Weighted cluster bounds for the ionic Hubbard model on a chain with triangles and four sites per cell at n = 3/4

Spin-½ electrons move on an infinite one-dimensional lattice with sites A, B, C and D in each cell. Each cell's bonds, with the far end's cell offset in brackets, are of five types:
  α: A–C
  β: A–D
  γ: B–D, D–B(1)
  δ: B–B(1)
  ζ: D–D(1)
Coordination numbers are 2 for A, 4 for B, 1 for C, and 5 for D.

  H = −Σ_bonds t T_ij + Σ_sites [U d_i + ε n_i],

with T_ij = Σ_σ (c†_iσ c_jσ + h.c.), n_i = n_i↑ + n_i↓ and d_i = n_i↑ n_i↓. Here t = 1 and U = 6; ε = −3 on A; ε = 3 on B, C and D. There are n = 3/4 electrons per site, or 3 per cell, and e is the ground-state energy per site. How well do clusters of 2 to 7 sites, and stars, bound e from below?

Bounds are rounded outwards (lower ones down, upper ones up), and levels are rounded down unless marked “about”. Unless stated otherwise, gaps and percentages come from the printed numbers.

Single bonds. Sharing each site's terms equally among its bonds writes H − μ Σ n_i, with μ = 1.2, as a sum of two-site operators h.
  α, 1 per cell (1 = A, 2 = C): h = −T_12 + 3 d_1 + 6 d_2 − 2.1 n_1 + 1.8 n_2. With N = 0 to 4 electrons the lowest levels are 0, −0.15 − 0.05√1921 ≥ −2.3415, −2.2949, 0.4579 and 8.4.
  β, 1 per cell (1 = A, 2 = D): h = −T_12 + 3 d_1 + 1.2 d_2 − 2.1 n_1 + 0.36 n_2. The levels are 0, −2.4553, −3.1564, −1.5631 and 0.72.
  γ, 2 per cell (1 = B, 2 = D): h = −T_12 + 1.5 d_1 + 1.2 d_2 + 0.45 n_1 + 0.36 n_2. The levels are 0, −0.5961, −0.6329, 1.5461 and 4.32.
  δ, 1 per cell (1 = B, 2 = B): h = −T_12 + 1.5(d_1 + d_2) + 0.45(n_1 + n_2). The levels are 0, −0.55, 1.65 − 0.25√73 ≥ −0.4861, 1.85 and 4.8.
  ζ, 1 per cell (1 = D, 2 = D): h = −T_12 + 1.2(d_1 + d_2) + 0.36(n_1 + n_2). The levels are 0, −0.64, 1.32 − 0.2√109 ≥ −0.7681, 1.28 and 3.84.
A cell has ⟨Σ n_i⟩ = 3, so e ≥ [−2.3415 − 3.1564 + 2 × (−0.6329) − 0.55 − 0.7681 + 1.2 × 3]/4 ≥ −1.1205.

Stars. Give each site its own terms, with μ = 3, and half of each of its bonds. Its neighbours then enter through a single orbital 2, with hopping ½√(Σt²).
  A: Σt² = 2 × 1², so h = −√0.5 T_12 + 6 d_1 − 6 n_1, with lowest level −7.0732 at N = 2.
  B: Σt² = 4 × 1², so h = −T_12 + 6 d_1, with lowest level −1.5528 at N = 2.
  C: Σt² = 1², so h = −0.5 T_12 + 6 d_1, with lowest level −0.7452 at N = 2.
  D: Σt² = 5 × 1², so h = −√1.25 T_12 + 6 d_1, with lowest level −1.7507 at N = 2.
So e ≥ [−7.0732 − 1.5528 − 0.7452 − 1.7507 + 3 × 3]/4 ≥ −0.5305.

Upper bounds come from trial states. Uncorrelated sites, filled at random so as to minimize just the on-site terms, have energy 0.75. A Hartree–Fock state in a doubled cell (local spins up to 0.10, hardly any net spin) gives e ≤ −0.2123. Matrix-product states of bond dimension 16, 40 and 100 give e ≤ −0.3233, −0.3480 and −0.3543. A gap is the distance from a lower bound to −0.3543, relative to the energy 0.75 + 0.3543 = 1.1043 gained over the uncorrelated sites.

Anderson's clusters. Averaging a ground state over the lattice's symmetries keeps its energy and gives equivalent terms equal means. So if a cluster operator h has the same total coefficient, for each type of term, as one cell of H − μ Σ n_i, then 4e − 3μ = ⟨h⟩, which is at least the lowest level λ of h over all sectors of particle number and Sᶻ. Each bound has its own best μ, and a cluster's means refer to a mixture of the lowest states of h with the right density. Several clusters (I, II, …) may share h, and then their λ add. In equal sharing, each of them counts once for every symmetric copy that it has per cell. The table gives the lower bound on e when each total is shared equally, and when the shares are optimized. Sites are named by position, so B1 is site B of cell 1.
row | sites | shape | bonds | largest sector | equal weights | optimized | gap | seconds
(a) | B0 D0 B1; A0 C0 D0; D0 B1 D1 | triangle; path; triangle | 2γ 1δ; 1α 1β; 2γ 1ζ | 9 | −0.9330 | −0.8788 | 47% | 0.2
(b) | B0 D0 B1 D1; A0 B0 C0 D0 | two triangles; path | 3γ 1δ 1ζ; 1α 1β 1γ | 36 | −0.6690 | −0.6402 | 26% | 0.2
(c) | A0 B0 D0 B1 D1; A0 B0 C0 D0 B1 | two triangles, one dangling site; triangle, two dangling sites | 1β 3γ 1δ 1ζ; 1α 1β 2γ 1δ | 100 | −0.6484 | −0.5813 | 21% | 0.6
(d) | A0 B0 C0 D0 B1; B0 D0 B1 D1 B2 | triangle, two dangling sites; three triangles | 1α 1β 2γ 1δ; 4γ 2δ 1ζ | 100 | −0.5947 | −0.5177 | 15% | 0.3
(e) | A0 B0 C0 D0 B1 D1 | two triangles, two dangling sites | 1α 1β 3γ 1δ 1ζ | 400 | −0.5916 | −0.5738 | 20% | 0.4
(f) | D0 A1 B1 C1 D1 B2 D2 | three triangles, two dangling sites | 1α 1β 4γ 1δ 2ζ | 1225 | −0.4919 | −0.4833 | 12% | 0.8

Number the sites as listed, from 1. Row (a) has bonds γ 12 23, δ 13 in I, α 12, β 13 in II and γ 12 23, ζ 13 in III. Its optimized weights, at μ = 2.75, round to
  h on I = −0.51(T_12 + T_23)/2 − T_13 + 4.07(d_1 + d_3)/2 + 0.2 d_2 − 0.19(n_1 + n_3)/2 − 0.32 n_2.
  h on II = −T_12 − T_13 + 6 d_1 + 6 d_2 + 0.68 d_3 − 5.75 n_1 + 0.25 n_2 − 0.45 n_3.
  h on III = −1.49(T_12 + T_23)/2 − T_13 + 1.93 d_2 + 5.12(d_1 + d_3)/2 + 0.44 n_2 + 1.02(n_1 + n_3)/2.
With 0, 1, 2, … electrons the lowest levels are about 0.00, −1.24, −2.003, −2.002, −1.86, 0.31, 3.25 on I; 0.00, −6.09, −7.994, −7.989, −7.56, −5.64, 0.78 on II; 0.00, −1.18, −1.769, −0.08, 2.62, 5.90, 9.97 on III. The proved minima give e ≥ [−2.0033 − 7.9942 − 1.7690 + 2.75 × 3]/4 ≥ −0.8792. A separate certificate, not shown, has less rounded coefficients, and its own minima over all particle numbers give −0.8788.

Row (b) has bonds γ 12 23 34, δ 13, ζ 24 in I and α 13, β 14, γ 24 in II. Its optimized weights, at μ = 3.11, round to
  h on I = −0.69 T_12 − 0.08 T_23 − 0.68 T_34 − T_13 − T_24 + 3.06 d_1 + 3.21 d_3 + 2.56 d_2 + 2.45 d_4 − 0.29 n_1 − 0.27 n_3 − 0.26 n_2 − 0.29 n_4.
  h on II = −T_13 − T_14 − 0.55 T_24 + 6 d_1 − 0.27 d_2 + 6 d_3 + 0.99 d_4 − 6.11 n_1 + 0.45 n_2 − 0.11 n_3 + 0.44 n_4.
The levels are about 0.00, −2.00, −3.563, −3.566, −3.30, −1.29, 1.06, 4.80, 9.06 on I; 0.00, −6.42, −8.328, −8.327, −8.326, −7.62, −6.23, −4.00, 2.06 on II. The proved minima give e ≥ [−3.5665 − 8.3277 + 3.11 × 3]/4 ≥ −0.6411. A separate certificate with less rounded coefficients gives −0.6402.

Row (d) has bonds α 13, β 14, γ 24 45, δ 25 in I and γ 12 23 34 45, δ 13 35, ζ 24 in II. Its optimized weights, at μ = 2.97, round to
  h on I = −T_13 − T_14 − 0.57(T_24 + T_45)/2 + 0.09 T_25 + 6 d_1 + 0.16(d_2 + d_5)/2 + 6 d_3 + 1.58 d_4 − 5.97 n_1 + 0.18(n_2 + n_5)/2 + 0.03 n_3 + 0.07 n_4.
  h on II = −0.97(T_12 + T_45)/2 − 0.46(T_23 + T_34)/2 − 1.09(T_13 + T_35)/2 − T_24 + 3.1(d_1 + d_5)/2 + 2.74 d_3 + 4.42(d_2 + d_4)/2 + 0.07(n_1 + n_5)/2 − 0.22 n_3 − 0.04(n_2 + n_4)/2.
The levels are about 0.00, −6.29, −8.17, −8.258, −8.260, −8.228, −8.16, −7.52, −6.21, −3.84, 2.36 on I; 0.00, −1.52, −2.721, −2.723, −2.66, −2.22, −1.08, 0.96, 3.60, 6.55, 9.88 on II. The proved minima give e ≥ [−8.2605 − 2.7226 + 2.97 × 3]/4 ≥ −0.5183. A separate certificate with less rounded coefficients gives −0.5177.

Row (f) has bonds α 24, β 25, γ 13 35 56 67, δ 36, ζ 15 57. In its certificate, at μ = 2.95, h is the sum over rows of the coefficient times the average of the operators.
operators | equal share | mean at equal shares (uncertified) | optimized coefficient, rounded
T_ij on γ bonds, total −2:
  T_13, T_67 | 1/2 | 0.83 | −0.88
  T_35, T_56 | 1/2 | 0.86 | −1.12
d_i on D, total 6:
  d_1, d_7 | 2/3 | 0.02 | 1.6
  d_5 | 1/3 | 0.05 | 4.4
n_i on D, total 0.05:
  n_1, n_7 | 2/3 | 0.53 | 0.09
  n_5 | 1/3 | 0.56 | −0.04
The terms that leave no choice add −T_24 − T_25 − T_36 − (T_15 + T_57)/2 + 6 d_2 + 6(d_3 + d_6)/2 + 6 d_4 − 5.95 n_2 + 0.05(n_3 + n_6)/2 + 0.05 n_4.
The levels are about 0.00, −6.27, −8.52, −9.82, −10.785, −10.782, −10.54, −9.82, −8.95, −7.85, −5.87, −2.79, 1.29, 6.17, 12.40. The proved minimum gives e ≥ [−10.7847 + 2.95 × 3]/4 ≥ −0.4837. A separate certificate with less rounded coefficients gives −0.4833. Equal weights let ⟨T_35⟩ exceed ⟨T_13⟩ by 0.03, and the optimum brings both to about 0.84.

Reweighting (f) gains 0.0086, or 6.3% of its gap at equal weights. By the unrounded bounds of separate runs, reweighting only d_i gives 83% of that gain, only n_i gives 3% and only T_ij gives 2%. Reweighting all but d_i gives 3%, all but n_i gives 99% and all but T_ij gives 93%.

The gap 0.1290 of (f) splits among the terms of H by the difference of their uncertified means:
term | coefficient per site | mean in the bound | in the best trial state | part of the gap
T_ij on α bonds | −0.25 | 1.399 | 1.433 | −0.009
T_ij on β bonds | −0.25 | 0.768 | 0.647 | 0.030
T_ij on γ bonds | −0.5 | 0.835 | 0.804 | 0.016
T_ij on δ bonds | −0.25 | 1.009 | 0.636 | 0.093
T_ij on ζ bonds | −0.25 | 0.582 | 0.537 | 0.011
d_i on A | 1.5 | 0.476 | 0.479 | 0.005
d_i on B | 1.5 | 0.037 | 0.027 | −0.015
d_i on C | 1.5 | 0.0046 | 0.0048 | 0.0003
d_i on D | 1.5 | 0.026 | 0.030 | 0.006
n_i on A | −0.75 | 1.461 | 1.466 | −0.004
n_i on B | 0.75 | 0.576 | 0.540 | −0.027
n_i on C | 0.75 | 0.438 | 0.457 | 0.014
n_i on D | 0.75 | 0.525 | 0.537 | 0.009

Result: −0.4833 ≤ e ≤ −0.3543, a gap of 12%. The lower bound comes from the separate certificate for row (f). The best mean-field energy found, −0.2123, is too high by 0.1420 to 0.2710.